Tsirelson's bound for a Bell operator with 5 + 4 observables

Hermitian operators Aᵢ on one system and Bⱼ on another all square to 1. Let E₀ be the least mean of H over all such operators and all states. Does the bound for numbers ±1 still hold?
  (a) H = A₁(B₁ + B₂ + 2B₃ + 2B₄) + A₂(B₁ + B₃ − B₄) + A₃(B₂ − B₄) + A₄(B₃ + B₄) + A₅(B₃ − B₄)
  (b) H = A₁(B₁ + B₂ + B₃ + 2B₄) + A₂(B₁ + 2B₃ + 2B₄) + A₃(2B₂ − 2B₄) + A₄(2B₃ + B₄) + A₅(2B₃ − 2B₄)
  (c) H = A₁(B₁ + B₂ + B₃ + B₄) + A₂(B₁ + B₃ − B₄) + A₃(B₂ + B₄) + A₄(B₃ + B₄) + A₅(B₃ − B₄)

Bounds are rounded outwards (lower ones down, upper ones up). Percentages come from the rounded numbers as printed.

(a) Write H = Σ AᵢCᵢ. With numbers ±1, the best A's give −Σ|Cᵢ|, and B₁ = 1 loses nothing. The signs of the B's give Σ|Cᵢ| = 9 for ++++, 9 for +++−, 5 for ++−+, 7 for ++−−, 9 for +−++, 5 for +−+−, 5 for +−−+, 7 for +−−−. So classically H ≥ −9.

For operators, with braces for anticommutators,
  C₁² = 10 + {B₁, B₂} + 2{B₁, B₃} + 2{B₁, B₄} + 2{B₂, B₃} + 2{B₂, B₄} + 4{B₃, B₄}
  C₂² = 3 + {B₁, B₃} − {B₁, B₄} − {B₃, B₄}
  C₃² = 2 − {B₂, B₄}
  C₄² = 2 + {B₃, B₄}
  C₅² = 2 − {B₃, B₄}
Weights are chosen roughly in proportion to 1/√⟨Cᵢ²⟩ at a numerical minimum of ⟨H⟩. The anticommutators cancel or fit into squares: W = C₁² + 2C₂² + 3C₃² + 3C₄² + 4C₅² = 36 + {B₁, B₂} + 4{B₁, B₃} + 2{B₂, B₃} − {B₂, B₄} + {B₃, B₄} = 51 − [(B₂ − B₃ + B₄)² + (1/2)(−B₁ + 2B₂ − B₃)² + (9/2)(B₁ − B₃)²] ≤ 51. As ⟨AᵢCᵢ⟩² ≤ ⟨Cᵢ²⟩, Cauchy–Schwarz gives ⟨H⟩² ≤ (1 + 1/2 + 1/3 + 1/3 + 1/4)·51 = 493/4, and E₀ ≥ −√493/2 ≥ −11.1019.

In a singlet, spin components along unit vectors a and b have the mean product −a·b, so an Aᵢ along Cᵢ gives minus its length. With Pauli matrices Z and X, take B₁ = Z, B₂ = Z, B₃ = Z, B₄ = X. Then
  C₁ = 4Z + 2X, of length 2√5
  C₂ = 2Z − X, of length √5
  C₃ = Z − X, of length √2
  C₄ = Z + X, of length √2
  C₅ = Z − X, of length √2
and ⟨H⟩ = −3√2 − 3√5 ≤ −10.9508, which breaks the classical bound.

Hence −11.1019 ≤ E₀ ≤ −10.9508, a gap of 7.7% of the trial state's violation of the classical bound (10.9508 − 9 = 1.9508).

(b) The signs of the B's give Σ|Cᵢ| = 13 for ++++, 11 for +++−, 9 for ++−+, 11 for ++−−, 15 for +−++, 7 for +−+−, 11 for +−−+, 9 for +−−−. So classically H ≥ −15.

For operators,
  C₁² = 7 + {B₁, B₂} + {B₁, B₃} + 2{B₁, B₄} + {B₂, B₃} + 2{B₂, B₄} + 2{B₃, B₄}
  C₂² = 9 + 2{B₁, B₃} + 2{B₁, B₄} + 4{B₃, B₄}
  C₃² = 8 − 4{B₂, B₄}
  C₄² = 5 + 2{B₃, B₄}
  C₅² = 8 − 4{B₃, B₄}
Then W = 2C₁² + 2C₂² + 2C₃² + 3C₄² + 4C₅² = 95 + 2{B₁, B₂} + 6{B₁, B₃} + 8{B₁, B₄} + 2{B₂, B₃} − 4{B₂, B₄} + 2{B₃, B₄} = 129 − [2(−B₁ + B₂ − B₃ + 2B₄)² + 2(−2B₁ + B₃ + B₄)² + 4(B₁ − B₃)²] ≤ 129. So ⟨H⟩² ≤ (1/2 + 1/2 + 1/2 + 1/3 + 1/4)·129 = 1075/4, and E₀ ≥ −5√43/2 ≥ −16.3936.

Take B₁ = Z, B₂ = X, B₃ = (12/13)Z + (5/13)X, B₄ = (4/5)Z − (3/5)X. Then
  C₁ = (229/65)Z + (12/65)X, of length √52585/65
  C₂ = (289/65)Z − (28/65)X, of length √84305/65
  C₃ = −(8/5)Z + (16/5)X, of length 8√5/5
  C₄ = (172/65)Z + (11/65)X, of length √29705/65
  C₅ = (16/65)Z + (128/65)X, of length 16√65/65
and ⟨H⟩ ≤ −16.2087, which breaks the classical bound.

Hence −16.3936 ≤ E₀ ≤ −16.2087, a gap of 15% of the trial state's violation of the classical bound (16.2087 − 15 = 1.2087).

(c) The signs of the B's give Σ|Cᵢ| = 9 for ++++, 7 for +++−, 7 for ++−+, 3 for ++−−, 5 for +−++, 7 for +−+−, 3 for +−−+, 7 for +−−−. So classically H ≥ −9.

For operators,
  C₁² = 4 + {B₁, B₂} + {B₁, B₃} + {B₁, B₄} + {B₂, B₃} + {B₂, B₄} + {B₃, B₄}
  C₂² = 3 + {B₁, B₃} − {B₁, B₄} − {B₃, B₄}
  C₃² = 2 + {B₂, B₄}
  C₄² = 2 + {B₃, B₄}
  C₅² = 2 − {B₃, B₄}
Then W = 2C₁² + 3C₂² + 3C₃² + 4C₄² + 4C₅² = 39 + 2{B₁, B₂} + 5{B₁, B₃} − {B₁, B₄} + 2{B₂, B₃} + 5{B₂, B₄} − {B₃, B₄} = 63 − [(1/3)(B₁ − 5B₂ + B₃ + 3B₄)² + (1/6)(−B₁ + 2B₂ − B₃)² + (11/2)(B₁ − B₃)²] ≤ 63. So ⟨H⟩² ≤ (1/2 + 1/3 + 1/3 + 1/4 + 1/4)·63 = 105, and E₀ ≥ −√105 ≥ −10.2470.

Take B₁ = Z, B₂ = (3/5)Z + (4/5)X, B₃ = Z, B₄ = X. Then
  C₁ = (13/5)Z + (9/5)X, of length √10
  C₂ = 2Z − X, of length √5
  C₃ = (3/5)Z + (9/5)X, of length 3√10/5
  C₄ = Z + X, of length √2
  C₅ = Z − X, of length √2
and ⟨H⟩ = −2√2 − √5 − 8√10/5 ≤ −10.1241, which breaks the classical bound.

Hence −10.2470 ≤ E₀ ≤ −10.1241, a gap of 11% of the trial state's violation of the classical bound (10.1241 − 9 = 1.1241).